# A lower bound for every wave function made of electron pairs in fixed orbitals: H₅⁻ on a cubic lattice with spacing 0.85 Å

H₅⁻, on the sites (0,1,0), (1,0,0), (1,1,0), (1,2,0), (1,2,1) of a cubic lattice with spacing 0.85 Å. We keep all 6 electrons, in 5 localized RHF/cc-pVDZ orbitals. Filled in the mean field: 1 = σ(H4–H5), 2 = s(H1), 3 = σ(H2–H3). Empty: 4 = σ*(H4–H5), 5 = σ*(H2–H3). Only h_pp and the Coulomb and exchange integrals are kept, as no others matter below.

H = Σ h_pq E_pq + ½ Σ (pq|rs) (E_pq E_rs − δ_qr E_ps), where E_pq = a†_p↑ a_q↑ + a†_p↓ a_q↓. It is defined by these rounded integrals, in units of 10 millihartree, with h_pq = h_qp and (pq|rs) = (qp|rs) = (rs|pq). Any others are zero.
h11 = −235, h22 = −208, h33 = −205, h44 = −165, h55 = −164
(11|11) = 62, (11|22) = 37, (11|33) = 32, (11|44) = 57, (11|55) = 42, (22|22) = 52, (22|33) = 37, (22|44) = 39, (22|55) = 45, (33|33) = 55, (33|44) = 32, (33|55) = 52, (44|44) = 58, (44|55) = 41, (55|55) = 64
(12|12) = 3, (13|13) = 1, (14|14) = 14, (15|15) = 5, (23|23) = 3, (24|24) = 5, (25|25) = 5, (34|34) = 1, (35|35) = 11, (45|45) = 2

Proved bounds are rounded outwards, the gaps between them come from the printed numbers, and a number after “at most” is rounded up. Means, estimates and other approximate numbers below are rounded one at a time, so a list of them can miss its exact total in the last digit, and one that shows as zero may just be small.

Let E be the lowest energy of 6 electrons among states in which each of these orbitals is either empty or doubly occupied (seniority zero). They include perfect pairing, the antisymmetrized geminal power and pair coupled cluster in these orbitals, so a lower bound on E limits the expectation value of H in any of those wave functions.

## Pairs as hard-core bosons

Let b_p = a_p↓ a_p↑ and N_p = b_p†b_p, which is 0 or 1. The b of different orbitals commute, and b_p b_p† = 1 − N_p. On these states
H = Σ_p (2 h_pp + (pp|pp)) N_p + Σ_{p<q} (4 (pp|qq) − 2 K_pq) N_p N_q + Σ_{p<q} K_pq (b_p†b_q + b_q†b_p),
with K_pq = (pq|pq). Count departures from the mean-field state Φ by x_i = 1 − N_i for its filled orbitals and x_a = N_a for its empty ones. Then the first two sums are
D = −717 + 140 x1 + 80 x2 + 87 x3 + 200 x4 + 250 x5 + 142 x1x2 + 126 x1x3 − 200 x1x4 − 158 x1x5 + 142 x2x3 − 146 x2x4 − 170 x2x5 − 126 x3x4 − 186 x3x5 + 160 x4x5

## A trial state

Moving a pair from i to a raises D by some Δ. If that were the only excitation, it would have the amplitude −t, with t = K/(Δ/2 + √(Δ²/4 + K²)), and would lower the energy by K t. These are the main ones.

| i → a | K | Δ | t | K t |
| --- | --- | --- | --- | --- |
| 1 → 4 | 14 | 140 | 0.099 | 1.39 |
| 1 → 5 | 5 | 232 | 0.022 | 0.11 |
| 2 → 4 | 5 | 134 | 0.037 | 0.19 |
| 2 → 5 | 5 | 160 | 0.031 | 0.16 |
| 3 → 4 | 1 | 161 | 0.006 | 0.01 |
| 3 → 5 | 11 | 151 | 0.0725 | 0.80 |

Tuning the amplitudes numerically for the lowest energy gives
ψ = exp(−0.1 b4†b1 − 0.02 b5†b1 − 0.03 b4†b2 − 0.03 b5†b2 − 0.07 b5†b3) Φ.
Summing exactly over its 9 configurations gives ⟨x⟩ ≈ (0.010, 0.002, 0.005, 0.011, 0.006). D has the mean −714.525 and the hops −5.045, both rounded up, so E ≤ −719.57.

## A nearly linear bound on D

The squares will need a positive multiple of each x, so first get rid of most of D's products. They are large, but they are nearly those of the square of the total charge. With y_i = −x_i and y_a = x_a, the sum Σ y is zero, so we may subtract (Σ λ_p y_p)(Σ y). That takes λ_p + λ_q from the coefficient of each y_p y_q, and λ_p from that of x_p, as x² = x. If every y_p y_q had the same coefficient, taking each λ to be half of it would remove them all. In general we tune the λ numerically for the best final bound, together with the bounds on the products that remain. That tuning allows the square of any combination of the b, or of the b†, and not only the simpler squares in the next section. Tuning the λ, with general squares and nothing rounded, reaches a lower bound of about −719.63 (computed, not proved). With
λ = (65, 77, 61, 67, 93),
D = −717 + 75 x1 + 3 x2 + 26 x3 + 133 x4 + 157 x5 − 68 x1x4 + 4 x2x3 − 2 x2x4 + 2 x3x4 − 32 x3x5
Keep each positive product k_ia x_i x_a whose filled and empty orbitals are joined by a hop, and drop the other positive products. Bound each negative one by its own x, using x_p (1 − x_q) ≥ 0:
−68 x1x4 ≥ −68 x1, −2 x2x4 ≥ −2 x2, −32 x3x5 ≥ −32 x3
That leaves
D ≥ −717 + 7 x1 + x2 − 6 x3 + 133 x4 + 157 x5 + 2 x3x4

## Squares that vanish to first order

To first order in its amplitudes, a state like ψ is annihilated by B_i = b_i† + Σ_a t_ia b_a† and by B_a = b_a + Σ_i t_ia b_i. Subtract Σ z_p B_p†B_p from H. Subtract the square of b_i†b_a + t_ia too, with the weight k_ia, which uses up a kept product and costs k_ia t_ia². That removes the hop between i and a exactly if t_ia = K_ia/(z_i + z_a + k_ia). The squares of the B also contain z_p x_p + r_p (1 − x_p), where r_p = Σ_q z_q t_pq², which we round up, and the r are what lowers the bound. A hop c between two filled or two empty orbitals becomes a square when |c| (x_p + x_q) is added, so that is taken from the x too. The z should be as large as all this allows. Subtracting μ Σ y trades the filled orbitals' coefficients against the empty ones'. The numerically tuned value μ = 71 leaves room for
z = (75.2, 66.7, 61.9, 61.2, 84.8)
B1 = b1† + (14/136.4) b4† + (5/160) b5†
B2 = b2† + (5/127.9) b4† + (5/151.5) b5†
B3 = b3† + (1/125.1) b4† + (11/146.7) b5†
B4 = b4 + (14/136.4) b1 + (5/127.9) b2 + (1/125.1) b3
B5 = b5 + (5/160) b1 + (5/151.5) b2 + (11/146.7) b3

The squares' cross terms also change the hops between two filled or two empty orbitals, to c = K_pq − Σ_s z_s t_ps t_qs. The table below adds up their unrounded sizes for each orbital, and rounds up. The c are about
2.67 for 1–2, 0.75 for 1–3, 2.77 for 2–3, 1.64 for 4–5

| orbital | coefficient of x, with μ | z | r | sizes of its leftover hops | what is left |
| --- | --- | --- | --- | --- | --- |
| 1 | 78 | 75.2 | 0.728 | 3.42 | 0.108 |
| 2 | 72 | 66.7 | 0.186 | 5.44 | 0.046 |
| 3 | 65 | 61.9 | 0.481 | 3.53 | 0.051 |
| 4 | 62 | 61.2 | 0.899 | 1.64 | 0.059 |
| 5 | 86 | 84.8 | 0.495 | 1.64 | 0.055 |

No leftover is negative. The terms k t² add up to at most 0.001. Hence E ≥ −717 − 0.728 − 0.186 − 0.481 − 0.899 − 0.495 − 0.001 = −719.79.

The lower bound is at most 0.22 below the upper bound. Evaluating each nonnegative part in ψ shows where that slack lies.

| part | slack |
| --- | --- |
| the squares for the filled orbitals | 0.02 |
| the squares for the empty orbitals | 0.03 |
| the squares for the leftover hops | 0.13 |
| the squares of the b_i†b_a + t | 0.00 |
| the products that were dropped or bounded | 0.03 |
| the leftover terms in x, and rounding | 0.01 |

## Putting the other hops to work

A hop K between two filled or two empty orbitals was paid for by the plain square of b_p + b_q or its adjoint, which doesn't vanish on ψ. Use the square of B_p + B_q instead. It pays for part of the main hops as well, and should win back up to about K Σ_s (t_ps + t_qs)².

| hop | K | estimated gain |
| --- | --- | --- |
| 1–2 | 3 | 0.07 |
| 1–3 | 1 | 0.02 |
| 2–3 | 3 | 0.04 |
| 4–5 | 2 | 0.06 |

Do this for 1–2, 1–3, 2–3 and 4–5. So subtract Σ Z_pq B_p†B_q, where the matrix Z has z on its diagonal and these K off it, and is positive definite. The amplitudes must now solve Σ_j Z_ij t_ja + Σ_b t_ib Z_ba + k_ia t_ia = K_ia, and r_p = Σ t_pq Z_qs t_sp. With μ = 70, take
z = (77.1, 70.6, 64, 63.4, 87.1)
B1 = b1† + 0.0985 b4† + 0.0283 b5†
B2 = b2† + 0.0346 b4† + 0.0294 b5†
B3 = b3† + 0.0051 b4† + 0.072 b5†
B4 = b4 + 0.0985 b1 + 0.0346 b2 + 0.0051 b3
B5 = b5 + 0.0283 b1 + 0.0294 b2 + 0.072 b3

The squares' cross terms also change the hops between two filled or two empty orbitals, to c = K_pq − Z_pq − Σ t_ps Z_su t_uq. The table below adds up their unrounded sizes for each orbital, and rounds up. The c are about
−0.30 for 1–2, −0.22 for 1–3, −0.20 for 2–3, −0.34 for 4–5

| orbital | coefficient of x, with μ | z | r | sizes of its leftover hops | what is left |
| --- | --- | --- | --- | --- | --- |
| 1 | 77 | 77.1 | 0.697 | 0.53 | 0.067 |
| 2 | 71 | 70.6 | 0.156 | 0.5 | 0.056 |
| 3 | 64 | 64 | 0.455 | 0.43 | 0.025 |
| 4 | 63 | 63.4 | 0.857 | 0.34 | 0.117 |
| 5 | 87 | 87.1 | 0.477 | 0.34 | 0.037 |

No leftover is negative. Rounding the amplitudes leaves hops between filled and empty orbitals whose sizes add up to at most 0.034. The terms k t² add up to at most 0.001. Hence E ≥ −717 − 0.697 − 0.156 − 0.455 − 0.857 − 0.477 − 0.034 − 0.001 = −719.677.

The lower bound is at most 0.11 below the upper bound. Evaluating each nonnegative part in ψ shows where that slack lies.

| part | slack |
| --- | --- |
| the squares for the filled orbitals | 0.01 |
| the squares for the empty orbitals | 0.01 |
| the squares for the leftover hops | 0.01 |
| the squares of the b_i†b_a + t | 0.00 |
| the products that were dropped or bounded | 0.03 |
| the leftover terms in x, and rounding | 0.04 |
| rounding of the total and of the rows above | 0.01 |

## Testing a natural-orbital functional

Piris's functional PNOF7 prescribes the means of x_p x_q and b_p†b_q directly, without a wave function. Pair the orbitals as 1–4 and 3–5, and let φ_p = √(⟨x_p⟩(1 − ⟨x_p⟩)). The two orbitals of a pair are excited together, with ⟨b_i†b_a⟩ = −φ_i. Orbitals of different pairs are excited independently, and yet have ⟨b_p†b_q⟩ = −φ_p φ_q. With ⟨x⟩ = 0.011 and 0.006 for the pairs, which is near its minimum, and 0 for any other orbital, its energy is about −719.32. That is above the proved bound, so this test doesn't rule these means out.

## Result

So, rounding outwards, −719.68 ≤ E ≤ −719.57 is proved for this Hamiltonian. The window is 0.11 wide (about 1.1 millihartree), against the 2.57 by which the upper bound lies below the mean-field determinant. Diagonalizing in floating point gives E ≈ −719.58, which isn't part of the proof.

# The same method for one C–C π bond and two C–H σ bonds of 1,4-cyclohexadiene

1,4-cyclohexadiene (C₆H₈, SMILES C1=CCC=CC1, with its heavy atoms numbered from the left). Bond lengths in Å: C1–C2 1.32; C1–H7, C2–H8 1.08. We keep 6 electrons in 6 localized RHF/6-31G orbitals, and freeze the other 38. Filled in the mean field: 1 = σ(C1–H7), 2 = σ(C2–H8), 3 = π(C1–C2). Empty: 4 = π*(C1–C2), 5 = σ*(C1–H7), 6 = σ*(C2–H8). Only h_pp and the Coulomb and exchange integrals are kept, as no others matter below.

H = Σ h_pq E_pq + ½ Σ (pq|rs) (E_pq E_rs − δ_qr E_ps), where E_pq = a†_p↑ a_q↑ + a†_p↓ a_q↓. It is defined by these rounded integrals, in units of 10 millihartree, with h_pq = h_qp and (pq|rs) = (qp|rs) = (rs|pq). Any others are zero.
h11 = −259, h22 = −259, h33 = −228, h44 = −204, h55 = −168, h66 = −168
(11|11) = 69, (11|22) = 25, (11|33) = 37, (11|44) = 40, (11|55) = 65, (11|66) = 25, (22|22) = 69, (22|33) = 37, (22|44) = 40, (22|55) = 25, (22|66) = 65, (33|33) = 45, (33|44) = 47, (33|55) = 37, (33|66) = 37, (44|44) = 50, (44|55) = 40, (44|66) = 40, (55|55) = 65, (55|66) = 25, (66|66) = 65
(13|13) = 2, (14|14) = 3, (15|15) = 16, (23|23) = 2, (24|24) = 3, (26|26) = 16, (34|34) = 14, (35|35) = 1, (36|36) = 1, (45|45) = 2, (46|46) = 2

Let E be the lowest energy of 6 electrons among states in which each of these orbitals is either empty or doubly occupied (seniority zero).

## Pairs as hard-core bosons

On these states
H = Σ_p (2 h_pp + (pp|pp)) N_p + Σ_{p<q} (4 (pp|qq) − 2 K_pq) N_p N_q + Σ_{p<q} K_pq (b_p†b_q + b_q†b_p),
with K_pq = (pq|pq). Count departures from the mean-field state Φ by x_i = 1 − N_i for its filled orbitals and x_a = N_a for its empty ones. Then the first two sums are
D = −921 + 205 x1 + 205 x2 + 123 x3 + 110 x4 + 203 x5 + 203 x6 + 100 x1x2 + 144 x1x3 − 154 x1x4 − 228 x1x5 − 100 x1x6 + 144 x2x3 − 154 x2x4 − 100 x2x5 − 228 x2x6 − 160 x3x4 − 146 x3x5 − 146 x3x6 + 156 x4x5 + 156 x4x6 + 100 x5x6

## A trial state

| i → a | K | Δ | t | K t |
| --- | --- | --- | --- | --- |
| 1 → 4 | 3 | 161 | 0.019 | 0.06 |
| 1 → 5 | 16 | 180 | 0.088 | 1.41 |
| 2 → 4 | 3 | 161 | 0.019 | 0.06 |
| 2 → 6 | 16 | 180 | 0.088 | 1.41 |
| 3 → 4 | 14 | 73 | 0.185 | 2.59 |
| 3 → 5 | 1 | 180 | 0.006 | 0.01 |
| 3 → 6 | 1 | 180 | 0.006 | 0.01 |

Tuning the amplitudes numerically for the lowest energy gives
ψ = exp(−0.01 b4†b1 − 0.09 b5†b1 − 0.01 b4†b2 − 0.09 b6†b2 − 0.18 b4†b3) Φ.
Summing exactly over its 12 configurations gives ⟨x⟩ ≈ (0.008, 0.008, 0.031, 0.032, 0.008, 0.008). D has the mean −915.786 and the hops −10.689, both rounded up, so E ≤ −926.47.

## A nearly linear bound on D

With y_i = −x_i and y_a = x_a, the sum Σ y is zero, so we may subtract (Σ λ_p y_p)(Σ y). Tuning the λ, with general squares and nothing rounded, reaches a lower bound of about −926.56 (computed, not proved). With
λ = (49, 49, 95, 105, 51, 51),
D = −921 + 156 x1 + 156 x2 + 28 x3 + 5 x4 + 152 x5 + 152 x6 + 2 x1x2 − 128 x1x5 − 128 x2x6 + 40 x3x4 − 2 x5x6
Keep each positive product k_ia x_i x_a whose filled and empty orbitals are joined by a hop, and drop the other positive products. Bound each negative one by its own x, using x_p (1 − x_q) ≥ 0:
−128 x1x5 ≥ −128 x5, −128 x2x6 ≥ −128 x6, −2 x5x6 ≥ −2 x5
That leaves
D ≥ −921 + 156 x1 + 156 x2 + 28 x3 + 5 x4 + 22 x5 + 24 x6 + 40 x3x4

## Squares that vanish to first order

Subtract Σ z_p B_p†B_p from H. Subtract the square of b_i†b_a + t_ia too, with the weight k_ia, which uses up a kept product and costs k_ia t_ia². That removes the hop between i and a exactly if t_ia = K_ia/(z_i + z_a + k_ia). The numerically tuned value μ = −11 leaves room for
z = (143.3, 143.3, 13.8, 13.2, 32.4, 34.4)
B1 = b1† + (3/156.5) b4† + (16/175.7) b5†
B2 = b2† + (3/156.5) b4† + (16/177.7) b6†
B3 = b3† + (14/67) b4† + (1/46.2) b5† + (1/48.2) b6†
B4 = b4 + (3/156.5) b1 + (3/156.5) b2 + (14/67) b3
B5 = b5 + (16/175.7) b1 + (1/46.2) b3
B6 = b6 + (16/177.7) b2 + (1/48.2) b3

The squares' cross terms also change the hops between two filled or two empty orbitals, to c = K_pq − Σ_s z_s t_ps t_qs. The table below adds up their unrounded sizes for each orbital, and rounds up. The c are about
0.00 for 1–2, 1.88 for 1–3, 1.88 for 2–3, 1.69 for 4–5, 1.69 for 4–6, −0.01 for 5–6

| orbital | coefficient of x, with μ | z | r | sizes of its leftover hops | what is left |
| --- | --- | --- | --- | --- | --- |
| 1 | 145 | 143.3 | 0.274 | 1.89 | 0.084 |
| 2 | 145 | 143.3 | 0.284 | 1.89 | 0.094 |
| 3 | 17 | 13.8 | 0.607 | 3.77 | 0.037 |
| 4 | 16 | 13.2 | 0.708 | 3.39 | 0.118 |
| 5 | 33 | 32.4 | 1.195 | 1.7 | 0.095 |
| 6 | 35 | 34.4 | 1.168 | 1.7 | 0.068 |

No leftover is negative. The terms k t² add up to at most 1.747. Hence E ≥ −921 − 0.274 − 0.284 − 0.607 − 0.708 − 1.195 − 1.168 − 1.747 = −926.983.

The lower bound is at most 0.52 below the upper bound.

| part | slack |
| --- | --- |
| the squares for the filled orbitals | 0.05 |
| the squares for the empty orbitals | 0.04 |
| the squares for the leftover hops | 0.30 |
| the squares of the b_i†b_a + t | 0.09 |
| the products that were dropped or bounded | 0.02 |
| the leftover terms in x, and rounding | 0.01 |
| rounding of the total and of the rows above | 0.01 |

## Putting the other hops to work

A hop K between two filled or two empty orbitals was paid for by the plain square of b_p + b_q or its adjoint, which doesn't vanish on ψ. Use the square of B_p + B_q instead.

| hop | K | estimated gain |
| --- | --- | --- |
| 1–3 | 2 | 0.13 |
| 2–3 | 2 | 0.13 |
| 4–5 | 2 | 0.13 |
| 4–6 | 2 | 0.13 |

Do this for 1–3, 2–3, 4–5 and 4–6. So subtract Σ Z_pq B_p†B_q, where the matrix Z has z on its diagonal and these K off it, and is positive definite. The amplitudes must now solve Σ_j Z_ij t_ja + Σ_b t_ib Z_ba + k_ia t_ia = K_ia, and r_p = Σ t_pq Z_qs t_sp. With μ = −11, take
z = (145.1, 145.1, 17.3, 16.1, 33.8, 35.8)
B1 = b1† + 0.0152 b4† + 0.0892 b5† − 0.0003 b6†
B2 = b2† + 0.0152 b4† − 0.0003 b5† + 0.0882 b6†
B3 = b3† + 0.1894 b4† + 0.0087 b5† + 0.0084 b6†
B4 = b4 + 0.0152 b1 + 0.0152 b2 + 0.1894 b3
B5 = b5 + 0.0892 b1 − 0.0003 b2 + 0.0087 b3
B6 = b6 − 0.0003 b1 + 0.0882 b2 + 0.0084 b3

The squares' cross terms also change the hops between two filled or two empty orbitals, to c = K_pq − Z_pq − Σ t_ps Z_su t_uq. The table below adds up their unrounded sizes for each orbital, and rounds up. The c are about
−0.01 for 1–2, −0.11 for 1–3, −0.11 for 2–3, −0.26 for 4–5, −0.26 for 4–6, 0.00 for 5–6

| orbital | coefficient of x, with μ | z | r | sizes of its leftover hops | what is left |
| --- | --- | --- | --- | --- | --- |
| 1 | 145 | 145.1 | 0.279 | 0.12 | 0.059 |
| 2 | 145 | 145.1 | 0.288 | 0.12 | 0.068 |
| 3 | 17 | 17.3 | 0.596 | 0.22 | 0.076 |
| 4 | 16 | 16.1 | 0.711 | 0.52 | 0.091 |
| 5 | 33 | 33.8 | 1.159 | 0.27 | 0.089 |
| 6 | 35 | 35.8 | 1.133 | 0.26 | 0.073 |

No leftover is negative. Rounding the amplitudes leaves hops between filled and empty orbitals whose sizes add up to at most 0.038. The terms k t² add up to at most 1.435. Hence E ≥ −921 − 0.279 − 0.288 − 0.596 − 0.711 − 1.159 − 1.133 − 0.038 − 1.435 = −926.639.

The lower bound is at most 0.17 below the upper bound.

| part | slack |
| --- | --- |
| the squares for the filled orbitals | 0.01 |
| the squares for the empty orbitals | 0.01 |
| the squares for the leftover hops | 0.03 |
| the squares of the b_i†b_a + t | 0.05 |
| the products that were dropped or bounded | 0.02 |
| the leftover terms in x, and rounding | 0.05 |

## Testing a natural-orbital functional

Piris's functional PNOF7 prescribes the means of x_p x_q and b_p†b_q directly, without a wave function. Pair the orbitals as 1–5, 2–6 and 3–4, and let φ_p = √(⟨x_p⟩(1 − ⟨x_p⟩)). With ⟨x⟩ = 0.009, 0.009 and 0.04 for the pairs, which is near its minimum, and 0 for any other orbital, its energy is about −926.96. That is below the bound, so no paired state has these means, and some part of the proof must be negative for them.

| part | value for PNOF7 |
| --- | --- |
| the squares for the filled orbitals | −0.30 |
| the squares for the empty orbitals | −0.22 |
| the squares for the leftover hops | 0.06 |
| the squares of the b_i†b_a + t | 0.07 |
| the products that were dropped or bounded | 0.02 |
| the leftover terms in x, and rounding | 0.05 |

## Result

So, rounding outwards, −926.64 ≤ E ≤ −926.47 is proved for this Hamiltonian. The window is 0.17 wide (about 1.7 millihartree), against the 5.47 by which the upper bound lies below the mean-field determinant. Diagonalizing in floating point gives E ≈ −926.49, which isn't part of the proof.